Moment hierarchy for a Kitaev–Heisenberg–Γ-type model on a three-coordinated tetragonal net, K = (1, 1), J = −0.1, Γ = −0.3

Spins 1/2 with Pauli matrices σ = (X, Y, Z) sit on an infinite three-coordinated tetragonal net. Its 3D cell has eight sites (A1 to A8), and A4(1,0,0) is A4 shifted by (1,0,0) cells. Each cell's twelve bonds form two symmetry classes:
class 1, K₁ = 1: x-bonds A1–A2, A3–A4, A5–A6, A7–A8; y-bonds A1–A8, A2–A7, A3–A6, A4–A5 (making squares)
class 2, K₂ = 1: z-bonds A1–A4(1,0,0), A2–A3, A5–A8(0,1,1), A6–A7(0,1,0) (making dimers)
H = Σ K σᵞᵢσᵞⱼ + J Σ σᵢ·σⱼ + Γ Σ (σᵅᵢσᵝⱼ + σᵝᵢσᵅⱼ) counts each bond once, with J = −0.1 and Γ = −0.3. Here γ is the bond's own axis, and α and β are the other two. Bound the ground-state energy per site, e.

Bounds and proved ranges are rounded outwards (lower ends down, upper ends up). Gaps and percentages come from the printed numbers.

Let k₁, k₂ be the means of ⟨σᵞσᵞ⟩ over each class, c₁, c₂ those of ⟨σ·σ⟩ over each class and g₁, g₂ those of ⟨σᵅσᵝ + σᵝσᵅ⟩ over each class. Then e = k₁ + 0.5 k₂ − 0.1 c₁ − 0.05 c₂ − 0.3 g₁ − 0.15 g₂. A symmetry that permutes the bonds' axes permutes X, Y and Z with them, by a rotation that includes time reversal if the permutation is odd. One bond is diagonal in Bell states, with levels −0.7, −1.1, 1.5, 0.3. Term by term, e ≥ −(3/2) × 1.1 = −1.6500.

Any state bounds e from above. These repeat a unit along the given cell vectors, perhaps with commuting or disjoint gates on top, so that interval arithmetic can evaluate them on the infinite lattice.
optimized unit | repeated by | e ≤
24 unentangled spins | (2,0,−1) (1,1,1) (0,1,0) | −0.7130
16 spins with 24 commuting gates exp(−iθSᶻSᶻ), one a bond, in local axes | (1,1,1) (1,0,−1) (0,1,0) | −0.7877
one 16-site cluster | (1,1,2) (1,0,0) (0,1,0) | −0.8229
two 12-site clusters joined by six 4-site gates | (2,0,−1) (1,1,1) (0,1,0) | −0.8409

The matrix ⟨P†Q⟩ over any list of operators is positive semidefinite in every state. A ground state averaged over symmetries keeps its energy, so entries can be equated under translations and 16 point operations, and many vanish or coincide by spin symmetries and time reversal. Optimizing over the remaining entries, or moments, is a semidefinite program, whose dual certificate is verified in interval arithmetic. The list is centred on A1, with 1 included, and reach is the sum of an operator's sites' distances from the centre, in bonds. For example, with A1, A2, A8, A4(1,0,0) as sites 0 to 3, the matrix's real part includes
P \ Q | X₀ | X₁ | X₂ | iZ₀Y₃ | iZ₀Z₁
X₀ | 1 | k₁ | ⟨X₀X₂⟩ | ⟨Y₀Y₃⟩ | (1/2)g₁
X₁ | k₁ | 1 | ⟨X₁X₂⟩ | 0 | (1/2)g₁
X₂ | ⟨X₀X₂⟩ | ⟨X₁X₂⟩ | 1 | 0 | 0
iZ₀Y₃ | ⟨Y₀Y₃⟩ | 0 | 0 | 1 | ⟨Z₁Y₃⟩
iZ₀Z₁ | (1/2)g₁ | (1/2)g₁ | 0 | ⟨Z₁Y₃⟩ | 1

rung | operators added (how many) | moments | e ≥ | relative gap to −0.8409 | seconds
1 | X, Y, Z to reach 1 (12); H's own bond strings to reach 1 (15) | 23 | −1.0155 | 21% | <0.1
2 | X, Y, Z to reach 2 (27); H's own bond strings to reach 3 (45) | 265 | −1.0037 | 19% | <0.1
3 | other Pauli strings on bonds to reach 1 (12) | 370 | −0.9507 | 13% | <0.1
4 | products of spins two steps apart to reach 2 (72) | 1105 | −0.9372 | 11% | 0.6
5 | three-spin products to reach 2 (81) | 1105 | −0.9285 | 10% | 1
6 | X, Y, Z to reach 3 (51); other Pauli strings on bonds to reach 3 (36); three-spin products to reach 4 (270) | 4119 | −0.8982 | 6.8% | 26
Three-spin products live on connected triples.

Starting from rung 5's −0.9285, each group of operators is either dropped or extended by one shell, and the extensions' gains were used to choose rung 6:
operators | e ≥ if dropped | next reach (how many) | moments | e ≥ if extended
X, Y, Z | −0.9305 | 3 (51) | 1821 | −0.9154
H's own bond strings | −0.9337 | 5 (90) | 2510 | −0.9144
other Pauli strings on bonds | −0.9295 | 3 (36) | 1713 | −0.9142
products of spins two steps apart | −0.9375 | not run | – | –
three-spin products | −0.9372 | 3 (243) | 1713 | −0.9015
Dropping products of spins two steps apart costs most, 0.009 or 10% of that rung's gap. Of the extensions that were run, that of three-spin products gains most, 0.027 or 31% of that rung's gap. Adding other Pauli strings on bonds gained 0.053 at first, but only 0.001 of that is lost by dropping them now.

Rung 6 raises the −1.6500 found by hand to −0.8982, with a separate certificate that isn't printed. So −0.8982 ≤ e ≤ −0.8409, which is 0.1279 to 0.1852 below the unentangled state's −0.7130. Diagonalizing 16 sites with periods (1,1,1) (1,0,−1) (0,1,0) gives an uncertified −0.8855. Minimizing and maximizing a mean under rung 5 and e ≤ −0.8409 bounds it too.
symmetry-averaged mean | rung 6, uncertified | best trial state | proved range
k₁ | −0.556 | −0.548 | −0.698 to −0.266
k₂ | −0.472 | −0.417 | −0.878 to −0.009
c₁ | 0.379 | 0.589 | not run
c₂ | 0.197 | −0.131 | not run
g₁ | 0.079 | 0.046 | not run
g₂ | 0.232 | 0.125 | −0.295 to 0.865

At other values of Γ, rung 5 and a state with commuting gates, its repeating unit and angles chosen afresh for each row, give these bounds, beside some of the rung's uncertified means:
Γ | e ≥ | e ≤ | relative gap | g₁ | g₂
−0.9 | −1.2886 | −1.2531 | 2.8% | 0.58 | 0.68
−0.7 | −1.1203 | −1.0787 | 3.9% | 0.47 | 0.58
−0.5 | −0.9920 | −0.9201 | 7.8% | 0.30 | 0.40
−0.1 | −0.9127 | −0.7759 | 18% | 0.01 | 0.03
0.1 | −0.9128 | −0.7760 | 18% | −0.02 | −0.04
0.5 | −0.9959 | −0.9553 | 4.2% | −0.23 | −0.50